Barta bounds for the 4fφ level of SH¹⁶⁺ at R = 1.2

An electron in ℝ³ has H = −½Δ − 16/r_A − 1/r_B in atomic units, with A and B fixed 1.2 apart. With ξ = (r_A+r_B)/1.2 and η = (r_B−r_A)/1.2, 4fφ is ρ³e^(3iφ)f(ξ)g(η), in cylindrical ρ and φ, where f has no node and g has no node. We enclose its energy E without any integral.

Bounds are rounded outwards (lower ones down, upper ones up). Gaps come from the printed bounds.

The atomic ψ = ρ³e^(3iφ)exp(−4r_A) has Hψ/ψ = −8 − 1/r_B, which has no floor. With both cusps, ρ³e^(3iφ)exp(−4r_A − (1/4)r_B) has Hψ/ψ = −257/32 − cos θ, where AB subtends θ at the electron, so −289/32 ≤ E ≤ −225/32.

For E = −(25/18)p², 2r_Ar_B(H−E) acts on fg as the sum of
X = −(ξ²−1)∂² − 8ξ∂ + p²(ξ²−1) − 20.4ξ and Y = −(1−η²)∂² + 8η∂ + p²(1−η²) − 18η.
X's lowest eigenvalue α and Y's lowest β grow with p and cancel at 4fφ, so α + β ≥ 0 at some p proves E ≥ −(25/18)p². By Barta's inequality they lie within the ranges of Xf/f and Yg/g for positive trial functions.

From below, take p = 2.505, t = (ξ−1)/(ξ+1) in [0,1), and f = (ξ+1)^(0.08) e^(−2.505ξ)h(t). Then Xf/f has the term (5.01×4.08 − 20.4)ξ ≥ 0.0408, and the rest is −0.7208 − 0.2464t − [t(1−t)²h″ + (4 − 11.86t − 2.16t²)h′]/h. Put h = exp(∫v dt) with v = 0.02. That makes the rest
−0.8008 − 0.0096t + 0.044t² − 0.0004t³,
whose turning and end values are −0.8008 at t = 0, −0.8013 at 0.11 and −0.7668 at 1. Adding the ξ term's 0.0408, α ≥ −0.761.
Put g = exp(∫v dη) with v = 2.27 + 0.13η. Then Yg/g = 6.2750 − 18η − 6.2750η² − (1−η²)(5.2829 + 0.5902η + 0.0169η²) + 8η(2.27 + 0.13η)
= 0.9921 − 0.4302η + 0.0310η² + 0.5902η³ + 0.0169η⁴,
whose turning and end values are 0.8800 at η = −1, 1.1425 at −0.52, 0.8589 at 0.47 and 1.2000 at 1. So β ≥ 0.858, α + β ≥ 0.097, and E ≥ −(25/18)(2.505)² ≥ −8.716. Here and below, coefficients are shown rounded, but each step and value uses the exact ones.

From above, take p = 2.49, and f = (ξ+1)^(0.09) e^(−2.49ξ)h(t). Then Xf/f has the term (4.98×4.09 − 20.4)ξ ≤ −0.0318, and the rest is −0.8082 − 0.2781t − [t(1−t)²h″ + (4 − 11.78t − 2.18t²)h′]/h. Put h = exp(∫v dt) with v = 0.02. That makes the rest
−0.8882 − 0.0429t + 0.0444t² − 0.0004t³,
whose turning and end values are −0.8882 at t = 0, −0.8986 at 0.49 and −0.8871 at 1. Adding the ξ term's −0.0318, α ≤ −0.918.
Put g = exp(∫v dη) with v = 2.31 + 0.05η. Then Yg/g = 6.2001 − 18η − 6.2001η² − (1−η²)(5.3861 + 0.231η + 0.0025η²) + 8η(2.31 + 0.05η)
= 0.814 + 0.249η − 0.4165η² + 0.231η³ + 0.0025η⁴,
which runs from −0.0800 at η = −1 to 0.8800 at 1. So β ≤ 0.880, α + β ≤ −0.038, and E ≤ −(25/18)(2.49)² ≤ −8.611.

At p = 2.505, α's floor −0.761 becomes −0.93 without the coefficient 0.02. At p = 2.505, β's floor 0.858 becomes −16.96 without the coefficient 2.27 and −0.16 without the coefficient 0.13. Without (ξ+1)^(0.08), Xf/f would fall like −0.36ξ and give no bound.

Tuning p and the polynomials in the two exponents, of the listed degrees in t and η, gives these bounds on E. It starts from a fit to the finite-difference results below. The slack is how far the floors lie under α and β at the true p.
degrees | lower | upper | gap/(−E) | slack under α, β | time
0, 0 | −22.9 | −3.3 | 227% | 0.2, 19 | 3 ms
0, 1 | −9.04 | −8.59 | 5.2% | 0.2, 0.9 | 20 ms
1, 2 | −8.665 | −8.642 | 0.27% | 0.0005, 0.05 | 50 ms
1, 3 | −8.6518 | −8.6454 | 0.074% | 0.0005, 0.008 | 50 ms
2, 4 | −8.64907 | −8.64880 | 0.0031% | 3×10⁻⁵, 0.0005 | 60 ms
3, 6 | −8.6488740 | −8.6488708 | 3.7×10⁻⁵% | <10⁻⁶, 5×10⁻⁶ | 0.1 s

Finite differences, uncertified, give E ≈ −8.64887 and α = −β ≈ −0.8724. At degree 2, the best Yg/g touches its floor at −1.00 (weight 0.06) and 0.50 (weight 0.94), the weights being the Lagrange multipliers of the search for the highest floor. As a distribution these have ⟨η⟩ = 0.41 and ⟨η²⟩ = 0.30, against the true 0.43 and 0.25.